Bounds on ground-state correlations in the t–J model on the square lattice at n = 7/8

Spin-½ electrons move on an infinite two-dimensional lattice, and the operators c are projected so that no site is doubly occupied. The bond vectors, in the lattice basis, are (1,0), (0,1). Each site has four bonds.

  H = Σ_bonds [−t T_ij + J(S_i·S_j − (1/4) n_i n_j)],

with T_ij = Σ_σ (c†_iσ c_jσ + h.c.), n_i = n_i↑ + n_i↓ and S_i the spin at i. Here t = 1 and J = 0.2. There are n = 7/8 electrons per site, and e is the ground-state energy per site. What can be proved about ⟨S(00)·S(01)⟩ and ⟨n(00) n(01)⟩ and about other local means, in any ground state averaged over the translations and point symmetries of H? Sites are named by position, so 10 is the site at (1,0).

Bounds and proved ranges are rounded outwards (lower ends down, upper ends up), and a tiny safety margin can shift even round values. Percentages and ratios come from the printed numbers.

Averaging also over spin rotations changes none of the means bounded here. The state's expectation values (moments) have the given density, and obey four more kinds of constraint. Minimizing and maximizing a mean over all symmetric moments that do so is a semidefinite program, whose dual certifies the range.

Positivity: ⟨O†O⟩ ≥ 0 for every O on one bond, and for all linear combinations of the following. Operators are taken from windows: those of radius 0 to 3, counted in bonds, around the sites 00 01 hold 2, 8, 18 and 32 sites. The largest supplies c_i. That of radius 2 supplies S_i; n_i; c†_i c_j; c_i c_j; ñ_i c_j; S_i c_j; S_i S_j. Here a pair i, j is a bond; ñ_i = n_i − 2/3. Adjoints and all spin components are included. These involve 605 moments and give e ≥ −0.614.

Energy: a ground state lies below every trial state. Uncorrelated sites, filled at random, have energy −49/640. A Fermi sea with one fixed spin direction on each site (a net spin of 0.44 per site) gives e ≤ −0.408. Separate strips holding 7/8 of the bonds, in matrix-product states of bond dimension 120, give e ≤ −0.481. So the moments' energy is held below −0.481.

Stationarity: ⟨[H, O]⟩ = 0 for every number-conserving O. A search among O of low degree gave no independent equations with no new moments.

Stability: the state is a ground state of H − μN for some chemical potential μ, so ⟨O†[H − μN, O]⟩ ≥ 0. This is imposed for linear combinations of one-site operators from the window of radius 2. Since μ is unknown, they have to conserve N. For Hermitian O it is the sum rule ⟨[O, [H, O]]⟩ ≥ 0:
  O = n(00) gives 4⟨T(00,01)⟩ ≥ 0;
  O = Sᶻ(00) gives ⟨T(00,01)⟩ − (8/15)⟨S(00)·S(01)⟩ ≥ 0.

The table has the proved ranges as constraints are added, and then as some are weakened again.
constraints | ⟨S(00)·S(01)⟩ | ⟨n(00) n(01)⟩ | seconds
single bonds and energy | −0.629 to 0.189 | 0.749 to 0.839 | <0.1
positivity and energy | −0.300 to 0.135 | 0.749 to 0.804 | 7
+ stationarity | −0.300 to 0.135 | 0.749 to 0.804 | 8
+ stability | −0.300 to 0.135 | 0.749 to 0.804 | 7
all four, with the mean-field ceiling −0.408 | −0.307 to 0.193 | 0.749 to 0.824 | 8
no energy ceiling | −0.314 to 0.206 | 0.749 to 0.876 | 6
no energy ceiling and no stability | −0.314 to 0.219 | 0.749 to 0.876 | 5
For ⟨S(00)·S(01)⟩, stationarity leaves the range as it is. With no ceiling it is 1.2 times as wide. For ⟨n(00) n(01)⟩, stationarity leaves the range as it is. With no ceiling it is 2.3 times as wide.

With all constraints, the proved ranges are these, beside uncertified values.
mean | bonds apart | proved range | best trial state | mean field
⟨T(00,01)⟩ | 1 | 0.141 to 0.237 | 0.170 | 0.204
⟨T(00,20)⟩ | 2 | −0.264 to 0.243 | 0.021 | −0.099
⟨T(00,11)⟩ | 2 | −0.250 to 0.163 | −0.026 | −0.164
⟨S(00)·S(01)⟩ | 1 | −0.300 to 0.135 | −0.165 | 0.189
⟨S(00)·S(11)⟩ | 2 | −0.533 to 0.250 | 0.030 | 0.190
⟨S(00)·S(20)⟩ | 2 | −0.575 to 0.250 | 0.017 | 0.191
⟨n(00) n(01)⟩ | 1 | 0.749 to 0.804 | 0.758 | 0.755
⟨n(00) n(11)⟩ | 2 | 0.695 to 0.834 | 0.760 | 0.759
⟨n(00) n(20)⟩ | 2 | 0.691 to 0.839 | 0.763 | 0.763

The sign of the spin correlation is left open for ⟨S(00)·S(01)⟩, ⟨S(00)·S(11)⟩ and ⟨S(00)·S(20)⟩. The ranges exclude the mean-field value of ⟨S(00)·S(01)⟩. The energy itself is known to 33% of the 0.404 gained over the uncorrelated sites: −0.614 ≤ e ≤ −0.481.